Exactly solvable pieces for the SU(4) Heisenberg model on the frustrated bilayer kagome lattice, J = (1, 2/3, 1/2)

SU(4) spins, each with four colours, sit on the infinite frustrated bilayer kagome lattice. Its 2D cell has six sites (A1 to A6), and A3(−1,1) is A3 shifted by (−1,1) cells. Each cell's 27 bonds form three symmetry classes:
class 1, J₁ = 1: A1–A3, A1–A3(−1,1), A1–A5, A1–A5(0,1), A2–A4, A2–A4(1,−1), A2–A6, A2–A6(1,0), A3–A5, A3–A5(1,0), A4–A6, A4–A6(0,1) (in a layer, making separate nets)
class 2, J₂ = 2/3: A1–A4, A2–A3, A5–A6 (rungs, making dimers)
class 3, J₃ = 1/2: A1–A2, A1–A2(−1,1), A1–A6, A1–A6(0,1), A2–A5, A2–A5(1,0), A3–A4, A3–A4(1,−1), A3–A6, A3–A6(1,0), A4–A5, A4–A5(0,1) (diagonals between the layers, making a connected net)
H = Σ J Pᵢⱼ counts each bond once, and Pᵢⱼ swaps two sites' colours. Bound the ground-state energy per site, e.

Decimal bounds are rounded outwards (lower ones down, upper ones up). Gaps and percentages come from the printed numbers.

Let pₖ be the mean of ⟨P⟩ over class k. The classes have 2, 1/2 and 2 bonds per site, so e = 2p₁ + (1/3)p₂ + p₃. An operator inequality on a small piece, averaged over its symmetry copies, constrains p₁, p₂ and p₃ in any state. Minimizing e under such constraints gives a lower bound. A piece's sites are numbered as listed. The sum C of all swaps within a set equals Σ (column − row) over the boxes of its Young diagram, which has at most four rows, and subsets' diagrams combine by the Littlewood–Richardson rule. Diagrams are given by row lengths, in the order of the C terms.

Single bonds allow −1 ≤ p₁, p₂, p₃ ≤ 1, so e ≥ −10/3, with the optimum p = (−1, −1, −1).

Stars.
(a) On the five-arm star {A1, A3, A4, A5, A5(0,1), A3(−1,1)}, P₁₂+P₁₃+P₁₄+P₁₅+P₁₆ = C(1…6) − C(2…6) has minimum −3, at [2,2,1,1] [2,2,1] (C = −5, −2) and [3,1³] [3,1,1] (C = −3, 0), and next −2, for example at [3,2,1] [3,2] (C = 0, 2). Its bonds 1–2, 1–4, 1–5, 1–6 (class 1) and 1–3 (class 2) give 4p₁ + p₂ ≥ −3, which the last optimum's −5 violates.
(b) On the eight-arm star {A1, A2, A3, A5, A6, A5(0,1), A6(0,1), A2(−1,1), A3(−1,1)}, P₁₂+P₁₃+P₁₄+P₁₅+P₁₆+P₁₇+P₁₈+P₁₉ = C(1…9) − C(2…9) has minimum −3, at [3,3,2,1] [3,3,2] (C = −3, 0), [4,2,2,1] [4,2,2] (C = −1, 2), [4,3,1,1] [4,3,1] (C = 1, 4) and others, and next −2. Its bonds 1–3, 1–4, 1–6, 1–9 (class 1) and 1–2, 1–5, 1–7, 1–8 (class 3) give 4p₁ + 4p₃ ≥ −3, which the last optimum's −8 violates.
(c) On the nine-arm star {A1, A2, A3, A4, A5, A6, A5(0,1), A6(0,1), A2(−1,1), A3(−1,1)}, P₁₂+P₁₃+P₁₄+P₁₅+P₁₆+P₁₇+P₁₈+P₁₉+P₁,₁₀ = C(1…10) − C(2…10) has minimum −3, at [3³,1] [3³] (C = −3, 0), [4,3,2,1] [4,3,2] (C = 0, 3), [4,4,1,1] [4,4,1] (C = 3, 6) and others, and next −2. Its bonds 1–3, 1–5, 1–7, 1–10 (class 1), 1–4 (class 2) and 1–2, 1–6, 1–8, 1–9 (class 3) give 4p₁ + p₂ + 4p₃ ≥ −3, which the last optimum's −9 violates.
By (a), (b) and (c), e = (1/4)(4p₁ + p₂) + (1/6)(4p₁ + 4p₃) + (1/12)(4p₁ + p₂ + 4p₃) ≥ −3/4 − 1/2 − 1/4 = −3/2, now at p = (−3/4, 0, 0).

Simplices.
(d) On the 6-site simplex {A1, A2, A3, A4, A5, A6}, the sum of the 15 swaps = C(1…6) has minimum −5, at [2,2,1,1], and next −3, for example at [2³]. Its six class-1, three class-2 and six class-3 bonds give 6p₁ + 3p₂ + 6p₃ ≥ −5, which the last optimum's −9/2 satisfies.
They gain nothing, as p = (−3/4, 0, 0) still satisfies all 6 inequalities kept for these pieces. The others aren't listed here.

Complete multipartite pieces.
(e) On the complete bipartite graph of 2 + 4 sites {A1, A2, A3, A4, A5, A6}, P₁₃+P₁₄+P₁₅+P₁₆+P₂₃+P₂₄+P₂₅+P₂₆ = C(1…6) − C(3…6) − C(1,2) has minimum −4, at [2,2,1,1] [2,2] [1,1] (C = −5, 0, −1), [3,1³] [3,1] [1,1] (C = −3, 2, −1), [2,2,1,1] [2,1,1] [2] (C = −5, −2, 1) and others, and next −3. Its bonds 1–3, 1–5, 2–4, 2–6 (class 1), 1–4, 2–3 (class 2) and 1–6, 2–5 (class 3) give 4p₁ + 2p₂ + 2p₃ ≥ −4, which the last optimum's −3 satisfies.
They gain nothing, as p = (−3/4, 0, 0) still satisfies all 14 inequalities kept for these pieces. The others aren't listed here.

Pieces with weighted inner bonds gain nothing, as p = (−3/4, 0, 0) still satisfies all 309 inequalities kept for these pieces, which aren't listed here.

Trial states give upper bounds.
A group of n sites, antisymmetrized in n colours, has P = −1 inside. Between groups of n and m sites with s colours in common, ⟨P⟩ = s/(nm).
Colour {A1, A5(0,1), A3(−1,1)} with 1,2,3, {A2, A6(1,0), A4(1,−1)} with 2,3,4, {A3, A5(1,0), A1(1,−1)} with 1,3,4, {A4, A6(0,1), A2(−1,1)} with 1,2,4, {A5, A1(0,−1), A3(−1,0)} with 1,2,4 and {A6, A2(−1,0), A4(0,−1)} with 1,3,4, and repeat by (1,1) and (1,−2). Then p₁ = (18 × (−1) + 18 × 2/9)/36 = −7/18, p₂ = 2/9 and p₃ = (30 × 2/9 + 6 × 1/3)/36 = 13/54, so e ≤ −25/54 < −0.4629.
Colour {A1, A4, A6(0,1), A2(−1,1)} with 1,2,3,4, {A2, A3, A5(1,0), A6(1,0)} with 1,2,3,4 and {A1(0,1), A3(0,1), A4(0,1), A5(0,1)} with 1,2,3,4, and repeat by (1,0) and (1,−2). Then p₁ = (8 × (−1) + 16 × 1/4)/24 = −1/6, p₂ = (4 × (−1) + 2 × 1/4)/6 = −7/12 and p₃ = (6 × (−1) + 18 × 1/4)/24 = −1/16, so e ≤ −85/144 < −0.5902.
Random colours have e = 5/6, and the second state gains 205/144 on that.

Each row keeps the pieces above it, except in the last column. Gaps run from the exact fractions above to the −85/144 of the second state, relative to that gain.
pieces added | inequalities kept for these pieces (the strongest for each left side) | e ≥ | gap | e ≥ from these and single bonds
single bonds | 6 | −3.3334 | 193% | −3.3334
stars | 19 | −1.5000 | 64% | −1.5000
simplices | 6 | −1.5000 | 64% | −2.0000
complete multipartite pieces | 14 | −1.5000 | 64% | −1.8334
pieces with weighted inner bonds | 309 | −1.5000 | 64% | −1.6995
The last column also rests on:
  8p₁ + 8p₃ ≥ −6, from equal weights on the complete bipartite graph of 2 + 8 sites {A1, A4, A2, A3, A5, A6, A5(0,1), A6(0,1), A2(−1,1), A3(−1,1)}
  18p₁ + p₂ + 4p₃ ≥ −15, from weights 3 (2–3, 2–4, 2–5, 2–6, 3–4, 5–6) and 1 (1–2, 1–3, 1–4, 1–5, 1–6) on the 6-site piece {A1, A4, A2, A6, A6(0,1), A2(−1,1)}
  11p₁ + 6p₂ + 8p₃ ≥ −11, from weights 2 (1–2, 1–3, 1–4, 1–5, 1–6, 2–3, 2–4, 2–5, 2–6, 3–4, 3–5, 3–6) and 1 (5–6) on the 6-site piece {A3, A4, A6, A2, A1, A5}
  20p₁ + 4p₂ + 20p₃ ≥ −16, from weights 4 (1–2, 1–3, 1–4, 1–5, 1–6, 1–7, 1–8, 1–9) and 1 (2–3, 2–4, 2–5, 3–4, 3–5, 4–5, 6–7, 6–8, 6–9, 7–8, 7–9, 8–9) on the 9-site piece {A1, A2, A3, A5, A6, A5(0,1), A6(0,1), A2(−1,1), A3(−1,1)}
  for simplices, e = p₁ + (1/6)(−p₂) + (1/6)(6p₁ + 3p₂ + 6p₃) ≥ −1 − 1/6 − 5/6 = −2
  for complete multipartite pieces, e = (2/3)p₁ + (1/6)(4p₁ + 2p₂ + 2p₃) + (1/12)(8p₁ + 8p₃) ≥ −2/3 − 2/3 − 1/2 = −11/6
  for pieces with weighted inner bonds, e = (4/61)(18p₁ + p₂ + 4p₃) + (5/183)(11p₁ + 6p₂ + 8p₃) + (19/732)(20p₁ + 4p₂ + 20p₃) ≥ −60/61 − 55/183 − 76/183 = −311/183
Of the inequalities kept in all rows together, 339 aren't printed above, as no bound in the table needs them.

So −1.5000 ≤ e ≤ −0.5902. The second state leaves slack 7/4 in (a), 25/12 in (b) and 3/2 in (c). Multiplied by 1/4, 1/6 and 1/12, that is 48%, 38% and 14% of the gap of 131/144. With e ≤ −85/144, single bonds and the lettered inequalities force p₁ ≤ 0.188; p₃ ≥ −0.910.

Varying J₃ alone also uses:
  4p₃ ≥ −3, from equal weights on the four-arm star {A1, A2, A6, A6(0,1), A2(−1,1)}
  4p₁ ≥ −3, from equal weights on the four-arm star {A1, A3, A5, A5(0,1), A3(−1,1)}
The bound is then a broken line:
J₃ | optimal p | e ≥
0 to 1 | (−3/4, 0, 0) | −3/2
1 to 2 | (0, 0, −3/4) | −(3/2)J₃